Gap of the AKLT model on a decorated honeycomb lattice

Put a spin 3/2 on each vertex of degree 3 of the honeycomb lattice (the hubs), and 5 spins 1 along each edge. H sums, over neighbouring pairs, the projector on their highest total spin. Its unique ground state Ω has one spin-½ singlet on each bond. Bound the gap Δ on all large tori.

All bounds and ranges are rounded outwards (lower limits down, upper ones up). The percentage width comes from the printed bounds.

A star is a hub with ℓ sites on each leg. Its zero-energy states are labelled by a free spin ½ at the end of each leg. Their Gram matrix is the hub's symmetrizer, with each site multiplying its leg's σᶻ by −1/3 and σˣ, σʸ by −1/3. Normalized to mean 1, it has the eigenvalues
ℓ = 1: 8/9 (×4), 10/9 (×4)
ℓ = 2: 80/81 (×4), 82/81 (×4)

Neighbouring stars share 2ℓ − 5 sites. Let δ be the cosine of the least nonzero angle between their zero-energy spaces, which such Gram matrices determine. The projectors P on the stars' excited states obey {P,P′} ≥ −δ(P + P′), and other pairs commute. So ΣP has a gap of at least 1 − 3δ:
ℓ | shared sites b | (1/3)ᵇ, for comparison | δ ≤ | 1 − 3δ ≥ | seconds, including any work on the star's gap below
3 | 1 | 0.333 | 0.336 | −0.008 | 0.04
4 | 3 | 0.0370 | 0.0372 | 0.888 | 0.2
5 | 5 | 0.00412 | 0.00414 | 0.987 | 0.1

The star with ℓ = 1 can be diagonalized. Its lowest sectors:
Sᶻ | states | zero modes | next level ≥
1/2 | 22 | 3 | 0.2834
3/2 | 17 | 1 | 0.2834
5/2 | 10 | 0 | 0.2834
7/2 | 4 | 0 | 1.1999
Longer legs are glued on one at a time, each sharing one site with the star. Parts with gaps e and e′, whose zero-energy spaces meet at cosine d, have a joint gap of at least [e + e′ − √((e − e′)² + 4ee′d²)]/2. A star's terms add up to at least eP, and no bond lies in more than two stars, so H ≥ (e/2)ΣP.
For ℓ = 4, a leg has e′ ≥ 0.4489. The steps have d ≤ 0.433, 0.386, 0.344 and leave e ≥ 0.19, 0.147, 0.123. So Δ ≥ 0.123 × 0.888/2 ≥ 0.0546.
For ℓ = 5, a leg has e′ ≥ 0.4132. The steps have d ≤ 0.431, 0.385, 0.34 and leave e ≥ 0.187, 0.144, 0.12. So Δ ≥ 0.12 × 0.987/2 ≥ 0.0592.

Upper bound. Act on Ω with Σ(−1)ⁱuᵢOᵢ over the spins 1 of one edge, which by symmetry gives a state orthogonal to it. On that edge and its two hubs, Ω is an unknown mixture within 9 zero-energy states, so the trial energy lies between the extreme eigenvalues of a problem of that size. Where O = Sᶻ and S⁺ share a u, only the better is listed:
O | u | trial energy
S⁺ | 1, 1, 1, 1, 1 | 0.389 to 0.434
S⁺ | 4, 1, 5, 1, 4 | 0.38 to 0.432

So the model is gapped, with 0.0592 ≤ Δ ≤ 0.432, a width of 86% of the upper bound.